Sums of squares for the gap of a qutrit chain with a matrix-product ground state

On an infinite chain with the states |0⟩, |1⟩, |2⟩, Ω has amplitudes ⋯A(s₁)A(s₂)⋯, where
A(0) = [[0,1,0], [0,0,−2], [0,0,0]]
A(1) = [[0,0,0], [0,0,0], [1,0,0]]
A(2) = [[0,0,0], [0,1,0], [0,0,−1]]
In H = Σhᵢ, each h = 2P₁ + P₂ + 3P₃ + P₄ + 3P₅ + 3P₆ acts on 3 adjacent sites. The P's project on the spans of these orthogonal vectors (squared norms in brackets):
P₁: φ₁ = |000⟩ (1); φ₂ = |011⟩ (1); φ₃ = |012⟩ (1); φ₄ = |101⟩ (1); φ₅ = |110⟩ (1); φ₆ = |111⟩ (1); φ₇ = |112⟩ (1); φ₈ = |120⟩ (1); φ₉ = |121⟩ (1); φ₁₀ = |122⟩ (1); φ₁₁ = |200⟩ (1); φ₁₂ = |211⟩ (1); φ₁₃ = |212⟩ (1)
P₂: φ₁₄ = |002⟩ + |020⟩ (2)
P₃: φ₁₅ = |010⟩ − |100⟩ + 2|222⟩ (6)
P₄: φ₁₆ = |021⟩ + |201⟩ (2)
P₅: φ₁₇ = |102⟩ + |210⟩ (2)
P₆: φ₁₈ = |202⟩ + |220⟩ (2)
Bound the bulk gap Δ.

All bounds are rounded outwards (lower ones down, upper ones up). The percentage width comes from the printed bounds, as does the percentage after “at least”, which is rounded down.

The entries of A(s₁)A(s₂)A(s₃) give the 3-site states that occur in Ω:
(1,1): −2|001⟩
(1,2): |022⟩
(1,3): 2|002⟩ − 2|020⟩
(2,1): 2|021⟩ − 2|201⟩
(2,2): −2|010⟩ + |222⟩
(2,3): −2|022⟩ + 2|202⟩ − 2|220⟩
(3,1): |221⟩
(3,2): |102⟩ − |210⟩
(3,3): −2|100⟩ − |222⟩
They span 9 of 27 dimensions. Products of length 3 span all 3×3 matrices and 5 sites have exactly 9 zero-energy states. So on any longer stretch those differ only by their end indices, and Ω is the infinite chain's only one.

The transfer map E(X) = ΣA(s)XA(s)ᵀ is [[0,1,0], [0,1,4], [1,0,1]] on X₁₁,X₂₂,X₃₃, [[0,−2], [0,−1]] on X₁₂,X₂₃ (likewise transposed) and 0 on X₁₃ (likewise transposed). From (x + 1)²x⁴(x³ − 2x² + x − 4) = 0 its top eigenvalue is λ = 2.315, with left eigenvector L = diag(1, 0.7607, 2.315) and right R = diag(1, 2.315, 0.7607). The next in modulus is 1.315e^(±0.54πi), so the correlation length is 1.77.

Upper bound. Superpose, with phases zˣ = e^(ikx), the states in which site x has B in place of A, where B(0) = 3e₂₂, B(1) = 0, B(2) = e₃₂ in matrix units eᵢⱼ. A term of H feels only the copies with B under it, and each φ with N ≠ 0 contributes (from unrounded λ, L and R, here and below):
φ | N = ⟨φ|BAA + zABA + z²AAB⟩ | weight × tr(N†LNR)/‖φ‖²
φ₁ | −6ze₁₃ | 54.770
φ₁₁ | −6ze₂₃ | 41.663
φ₁₄ | (3z+z²)e₁₂ + 4ze₂₃ | 16.202 + 6.9438 cos k
φ₁₅ | (2−2z−z²)e₃₂ | 24.108 − 10.715 cos k − 10.715 cos 2k
φ₁₆ | −2e₃₁ | 4.6292
φ₁₈ | (3z+z²)e₂₂ + 2ze₃₃ | 36.974 + 15.846 cos k
The sum 178.35 + 12.075 cos k − 10.715 cos 2k, over λ³tr(LR) = 56.066, is the energy per site: 2.775 at k = π. Copies 0,1,2,3 sites apart overlap by 2.03, −0.657, 0.284, −0.123, and the Fourier sum of all overlaps is the squared norm per site, 4.341. So Δ ≤ 0.640. The single mode Σₓe^(ikx)(Oₓ − ⟨O⟩)Ω with O = |1⟩⟨1| and k = π/2 gives 1.37. Optimizing B on 1, 2, 3, 4 sites (18, 54, 162, 486 parameters, 2 s) gives Δ ≤ 0.635, 0.552, 0.543, 0.531 at k = π.

A short certificate, checked exactly, is M = 0.19{h₁,h₂} + 0.35{h₂,h₃} + 0.34{h₃,h₄} + 0.12{h₄,h₅} + 0.3{h₁,h₃} + 0.35{h₂,h₄} + 0.35{h₃,h₅} + 0.5{h₁,h₄} + 0.5{h₂,h₅} + {h₁,h₅} + ΣᵢΣ_P aᵢ(P) g(P) Pᵢ ≥ 0, where h = Σg(P) P:
P | g | a₁, a₂, a₃, a₄, a₅ | g − Σa
P₁ | 2 | 0.2, 0.4, 0.7, 0.4, 0.09 | 0.21
P₂ | 1 | 0.2, 0.35, 0.2, 0.13, −0.09 | 0.21
P₃ | 3 | 0.3, 0.55, 0.95, 0.65, 0.34 | 0.21
P₄ | 1 | 0.35, 0.6, −0.1, −0.32, 0.26 | 0.21
P₅ | 3 | 0.35, 0.57, 0.9, 0.6, 0.37 | 0.21
P₆ | 3 | 0.2, 0.5, 1.05, 0.5, 0.54 | 0.21
The anticommutators have total weight 1 at each distance up to 4, as in H², and farther terms commute and have products ≥ 0. So the translates of M add up to at most H² − 0.21H, and Δ ≥ 0.21.

Lower bounds. Let εₘ be the least nonzero level of m consecutive terms with open ends. Terms more than 2 apart commute, so their products are ≥ 0, and ‖h‖ ≤ 3. Squaring the block and adding its translates, as Knabe did, then gives Δ ≥ (mεₘ − 2² × 3)/(m − 2), which no length below makes positive. More flexibly, a semidefinite program makes Σᵢⱼhᵢhⱼ/(m − |i − j|) − γΣhᵢ/m + Y⊗1 − 1⊗Y ≥ 0 on the block, where Y acts on the excited states of m − 1 terms, within each class of strings that they connect. Over all translates Y cancels and only distant products are missing, so H² ≥ γH and Δ ≥ γ.
m | largest matrix | εₘ ≥ | unknowns in Y | γ | seconds
3 | 17 | 0.3166 | 110 | fails (≈ −0.68) | 0.1
4 | 40 | 0.4026 | 703 | 0.302 | 2
5 | 115 | 0.4089 | 4789 | 0.490 | 34
6 | 295 | 0.4300 | – | not run | 0.7

What mattered at m = 4. Each version of that inequality is limited by a worst block state (uncertified), whose products at distance 0, 1, … add up to about the best γ, in units of its energy. With Y = 0 it has 53, 25, 18, 4% of its energy on successive terms, whereas Y forces equal shares.
version | % of its energy in the leading parts of h | products by distance | γ
Y = 0 | P₃: 38, P₄: 25, P₆: 16, P₅: 12, the rest: 9 | 2.391, −1.232, −1.952, 0.123 | none
no products beyond distance 2 | P₅: 32, P₃: 26, P₁: 23, P₄: 9, the rest: 10 | 2.467, −0.618, −1.940 | none
full | P₅: 27, P₁: 26, P₃: 21, P₂: 9, the rest: 17 | 2.386, −0.761, −1.460, 0.137 | 0.302
The best trial state puts 52, 18, 10, 4, 2, 14% of its energy in P₁, P₂, P₃, P₄, P₅, P₆.

So 0.490 ≤ Δ ≤ 0.531, a width of 7.7% of the upper bound. The level ε₆ ≤ 0.4301, with 48, 28, 16, 6, 2, <1% of its energy on successive terms, lies at least 12% below Δ: the ends put it inside the bulk gap. A ring of 9 sites has gap 0.615 (uncertified), but these bounds are for the infinite chain.